Weighted cluster bounds for the Kondo–Hubbard model on the square bilayer at n = 3/4

Spin-½ electrons move on an infinite two-dimensional lattice with sites A and B in each cell. Each site i also has a localized spin ½, labelled i′. Each cell's bonds, with the far end's cell offset in brackets, are of two types:
  α: A–A(1,0), B–B(1,0), A–A(0,1), B–B(0,1)
  β (between the layers): A–B
Each site has five bonds.

  H = −Σ_bonds t T_ij + Σ_sites [U d_i + J_K S_i·S_i′],

with T_ij = Σ_σ (c†_iσ c_jσ + h.c.), n_i = n_i↑ + n_i↓, d_i = n_i↑ n_i↓ and S_i the spin at i. Here t = 1, U = 1 and J_K = −2. There are n = 3/4 electrons per site, or 3/2 per cell, and e is the ground-state energy per site. How well do clusters of 2 to 6 sites, and stars, bound e from below?

Bounds are rounded outwards (lower ones down, upper ones up), and levels are rounded down unless marked “about”. Unless stated otherwise, gaps and percentages come from the printed numbers.

Single bonds. Sharing each site's terms equally among its bonds writes H − μ Σ n_i, with μ = −4.2, as a sum of two-site operators h.
  α, 4 per cell: h = −T_12 − 0.4(S_1·S_1′ + S_2·S_2′) + 0.2(d_1 + d_2) + 0.84(n_1 + n_2). With N = 0 to 4 electrons the lowest levels are 0, −0.26, −0.2498, 1.62 and 3.76.
  β, 1 per cell: the same h as α.
A cell has ⟨Σ n_i⟩ = 1.5, so e ≥ [4 × (−0.26) − 0.26 − 4.2 × 1.5]/2 = −3.8000.

Stars. Give each site its own terms, with μ = −0.4, and half of each of its bonds. Its neighbours then enter through a single orbital 2, with hopping ½√(Σt²).
  Σt² = 5 × 1², so h = −√1.25 T_12 − 2 S_1·S_1′ + d_1 + 0.4 n_1, with lowest levels 0, −0.05 − 0.05√501 ≥ −1.1692, −1.8586, 0.85 − 0.05√861 ≥ −0.6172 and 1.8 for N = 0 to 4.
So e ≥ [2 × (−1.8586) − 0.4 × 1.5]/2 = −2.1586.

Upper bounds come from trial states. Uncorrelated sites, filled at random so as to minimize just the on-site terms, have energy −0.375. A Fermi sea among frozen local spins (hardly any net spin) gives e ≤ −1.6799. Separate strips holding 3/5 of the bonds, in matrix-product states of bond dimension 50, give e ≤ −1.3373. A gap is the distance from a lower bound to −1.6799, relative to the energy −0.375 + 1.6799 = 1.3049 gained over the uncorrelated sites.

Anderson's clusters. Averaging a ground state over the lattice's symmetries keeps its energy and gives equivalent terms equal means. All sites are equivalent. So if a cluster operator h has the same total coefficient, for each type of term, as one cell of H − μ Σ n_i, then 2e − 1.5μ = ⟨h⟩, which is at least the lowest level λ of h over all sectors of particle number and Sᶻ. Each bound has its own best μ, and a cluster's means refer to a mixture of the lowest states of h with the right density. The table gives the lower bound on e when each total is shared equally, and when the shares are optimized. Sites are named by position, so B10 is site B of cell (1,0).
row | sites | shape | bonds | largest sector | equal weights | optimized | gap | seconds
(a) | A00 B00 A01 | path | 1α 1β | 56 | −4.0446 | −3.5139 | 141% | 0.2
(b) | A00 B00 A01 B01 | 4-ring | 2α 2β | 346 | −3.2695 | −3.2695 | 122% | 0.1
(c) | A00 B00 A01 A10 | star | 2α 1β | 346 | −3.0594 | −2.8668 | 91% | 0.4
(d) | A00 B00 A01 B01 A10 | 4-ring, one dangling site | 3α 2β | 2252 | −3.0736 | −2.8299 | 88% | 18
(e) | A00 A01 B01 A02 A11 | star | 3α 1β | 2252 | −2.6239 | −2.4173 | 57% | 4
(f) | A00 B00 A01 B01 A10 B10 | two 4-rings | 4α 3β | 15184 | −2.8748 | −2.7694 | 83% | 44
(g) | A01 A10 A11 B11 A12 A21 | star | 4α 1β | 15184 | −2.3811 | −2.1579 | 37% | 130
With equal weights (d) and (f) each lose to some smaller cluster. At equal size, optimized (c) beats (b), (e) beats (d) and (g) beats (f) despite having fewer bonds.

Number the sites as listed, from 1. Row (a) has bonds α 13, β 12. Its optimized weights, at μ = −2.41, round to
  h = −4 T_13 − T_12 − 2.53 S_1·S_1′ − 1.47 S_3·S_3′ + 1.13 d_1 + 0.15 d_2 + 0.72 d_3 + 2.86 n_1 − 0.3 n_2 + 2.26 n_3.
With 0, 1, 2, … electrons the lowest levels are about 0.00, −2.20, −3.411, −3.418, −3.23, 3.53, 11.64. The proved minimum gives e ≥ [−3.4182 − 2.41 × 1.5]/2 = −3.5166. A separate certificate, not shown, has less rounded coefficients, and its own minimum over all particle numbers gives −3.5139.

Row (c) has bonds α 13 14, β 12. Its optimized weights, at μ = −0.59, round to
  h = −4(T_13 + T_14)/2 − T_12 − 3.47 S_1·S_1′ − 0.53(S_3·S_3′ + S_4·S_4′)/2 + 1.73 d_1 + 0.27(d_3 + d_4)/2 + 1.12 n_1 + 0.06(n_3 + n_4)/2.
The levels are about 0.00, −2.89, −4.848, −4.850, −4.849, −4.826, −4.61, −1.08, 4.36. The proved minimum gives e ≥ [−4.8496 − 0.59 × 1.5]/2 = −2.8673. A separate certificate with less rounded coefficients gives −2.8668.

Row (e) has bonds α 12 24 25, β 23. In its certificate, at μ = −0.39, h is the sum over rows of the coefficient times the average of the operators.
operators | equal share | mean at equal shares (uncertified) | optimized coefficient, rounded
S_i·S_i′, total −4:
  S_1·S_1′, S_4·S_4′, S_5·S_5′ | 3/5 | 0.11 | 0
  S_2·S_2′ | 1/5 | 0.03 | −4
  S_3·S_3′ | 1/5 | 0.21 | 0
d_i, total 2:
  d_1, d_4, d_5 | 3/5 | 0.05 | 0
  d_2 | 1/5 | 0.23 | 2
  d_3 | 1/5 | 0.05 | 0
n_i, total 0.78:
  n_1, n_4, n_5 | 3/5 | 0.61 | 0
  n_2 | 1/5 | 0.97 | 0.78
  n_3 | 1/5 | 0.95 | 0
The terms that leave no choice add −4(T_12 + T_24 + T_25)/3 − T_23.
The levels are about 0.00, −2.63, −4.249, −4.249, −4.249, −4.249, −4.249, −4.249, −4.249, −1.48, 3.56. The proved minimum gives e ≥ [−4.2495 − 0.39 × 1.5]/2 ≥ −2.4173. Equal weights let ⟨n_2⟩ exceed ⟨n_1⟩ by 0.36, and the optimum brings both to about 0.75.

Reweighting (e) gains 0.2066, or 22% of its gap at equal weights. By the unrounded bounds of separate runs, reweighting only d_i gives 67% of that gain, only S_i·S_i′ gives 43% and only n_i gives 32%. Reweighting all but d_i gives 84%, all but S_i·S_i′ gives 68% and all but n_i gives 92%.

The gap 0.7374 of (e) splits among the terms of H by the difference of their uncertified means:
term | coefficient per site | mean in the bound | in the best trial state | part of the gap
T_ij on α bonds | −2 | 0.984 | 0.694 | 0.580
T_ij on β bonds | −0.5 | 0.738 | 0.500 | 0.119
S_i·S_i′ | −2 | 0.093 | 0.079 | 0.028
d_i | 1 | 0.106 | 0.116 | 0.010

Result: −2.1579 ≤ e ≤ −1.6799, a gap of 37%. The lower bound comes from row (g), by a separate certificate that is not shown.